Barta's rule for spinless fermions on a strip of three triangles

The bonds ⟨ij⟩ are 1–2, 1–3, 2–3, 2–4, 3–4, 3–5, 4–5. N fermions have H = Σ [V nᵢnⱼ − t(cᵢ†cⱼ + cⱼ†cᵢ)]. Does Barta's rule, that E₀ ≥ min Hψ/ψ for positive ψ, apply to the lowest level E₀ of the sector named? Enclose that level.
  (a) N = 3; t = −2 on 2–3, 2–4, 3–4 and −1 elsewhere; V = 3 on 1–3, 3–5 and 4 elsewhere; even under the site swap (1 5)(2 4)
  (b) N = 3; t = −1 on 2–4, 2 on 2–3, 3–4 and 1 elsewhere; V = 2 on 1–3, 3–5 and 4 elsewhere; odd under the site swap (1 5)(2 4)

Bounds are rounded outwards (lower ones down, upper ones up). Percentages come from the rounded numbers as printed.

(a) Label each site by its occupation, and order the creation operators by site. A symmetry relabels them, and reordering gives a sign. The amplitudes (with their weights) are ψ₁ on 11100 (2), ψ₂ on 11010 (2), ψ₃ on 11001 (2), ψ₄ on 10110 (2). Configurations unrelated to these vanish in this sector. The weight w counts the configurations that share an amplitude, up to a sign. H is symmetric for the squared norm Σ wψ², and ⟨H⟩ = Σ wψ(Hψ)/Σ wψ². Now
  (Hψ)₁ = 11ψ₁ + 2ψ₂ + ψ₃ − 2ψ₄
  (Hψ)₂ = 2ψ₁ + 8ψ₂ + ψ₃ + 2ψ₄
  (Hψ)₃ = ψ₁ + ψ₂ + 2ψ₃ + ψ₄
  (Hψ)₄ = −2ψ₁ + 2ψ₂ + ψ₃ + 7ψ₄
The rule needs every off-diagonal element of H to be negative or zero. Around ψ₂ → ψ₁ → ψ₃ → ψ₂ the elements are 2, 1, 1. An odd number are positive, and changing the signs of amplitudes keeps the elements' product. So they cannot all be made negative, and the rule does not apply.

For an upper bound, ψ = (−2, 0, 12, −3) has Hψ = (−4, 2, 19, −5) and ⟨H⟩ = (16 + 456 + 30)/(8 + 288 + 18) = 251/157 ≤ 1.5988. Yet (1, 3, 1, 3) goes to (12, 33, 9, 26), from which the rule would give the false E₀ ≥ 26/3.

Making every off-diagonal element negative can only lower E₀, as replacing ψ by |ψ| shows, and then the rule holds. That matrix maps (2, 3, 8, 3) to (2, 6, 8, 3), so E₀ ≥ 1. Completing squares keeps the signs:
  ⟨ψ|H − 3/2|ψ⟩ = (2ψ₁ + 2ψ₂ + ψ₃ + 2ψ₄)² + 9ψ₂² + (1/7)(−8ψ₁ + 7ψ₄)² + (41/7)ψ₁² ≥ 0,
so E₀ ≥ 3/2.

Hence 1.5 ≤ E₀ ≤ 1.5988, a gap of 4.1% of the trial energy's depth below the best unsymmetrized configuration (at 4). Numerically (uncertified) E₀ ≈ 1.5906, so the lower bound has 92% of the slack.

(b) The amplitudes (with their weights) are ψ₁ on 11100 (2), ψ₂ on 11010 (2), ψ₃ on 11001 (2), ψ₄ on 10110 (2), ψ₅ on 10101 (1), ψ₆ on 01110 (1). Now
  (Hψ)₁ = 10ψ₁ − 2ψ₂ − ψ₃ − ψ₄
  (Hψ)₂ = −2ψ₁ + 8ψ₂ − ψ₃ − 2ψ₄ + ψ₆
  (Hψ)₃ = −ψ₁ − ψ₂ + 5ψ₃ + ψ₄ − 2ψ₅
  (Hψ)₄ = −ψ₁ − 2ψ₂ + ψ₃ + 6ψ₄ − ψ₅ − ψ₆
  (Hψ)₅ = −4ψ₃ − 2ψ₄ + 4ψ₅
  (Hψ)₆ = 2ψ₂ − 2ψ₄ + 12ψ₆
Around ψ₃ → ψ₁ → ψ₄ → ψ₃ the elements are −1, −1, 1, so again the rule does not apply.

For an upper bound, ψ = (1, 2, 5, 2, 9, 0) has Hψ = (−1, 5, 6, 3, 12, 0) and ⟨H⟩ = (−2 + 20 + 60 + 12 + 108)/(2 + 8 + 50 + 8 + 81) = 198/149 ≤ 1.3289.

With its off-diagonal elements made negative, H maps (2, 3, 7, 5, 11, 2) to (2, 1, 3, 2, 6, 8), so E₀ ≥ 1/3 ≥ 0.3333. Better,
  ⟨ψ|H − 1|ψ⟩ = (1/3)(−4ψ₃ − 2ψ₄ + 3ψ₅)² + (1/11)(2ψ₂ − 2ψ₄ + 11ψ₆)² + (1/6)(−3ψ₁ − 3ψ₂ + 4ψ₃ − ψ₄)² + (1/66)(33ψ₁ − 11ψ₂ − 5ψ₄)² + (1/528)(−41ψ₂ + 64ψ₄)² + (1253/176)ψ₂² ≥ 0,
so E₀ ≥ 1.

Hence 1 ≤ E₀ ≤ 1.3289, a gap of 12% of the trial energy's depth below the best unsymmetrized configuration (at 4). Numerically E₀ ≈ 1.3099, so the lower bound has 94% of the slack.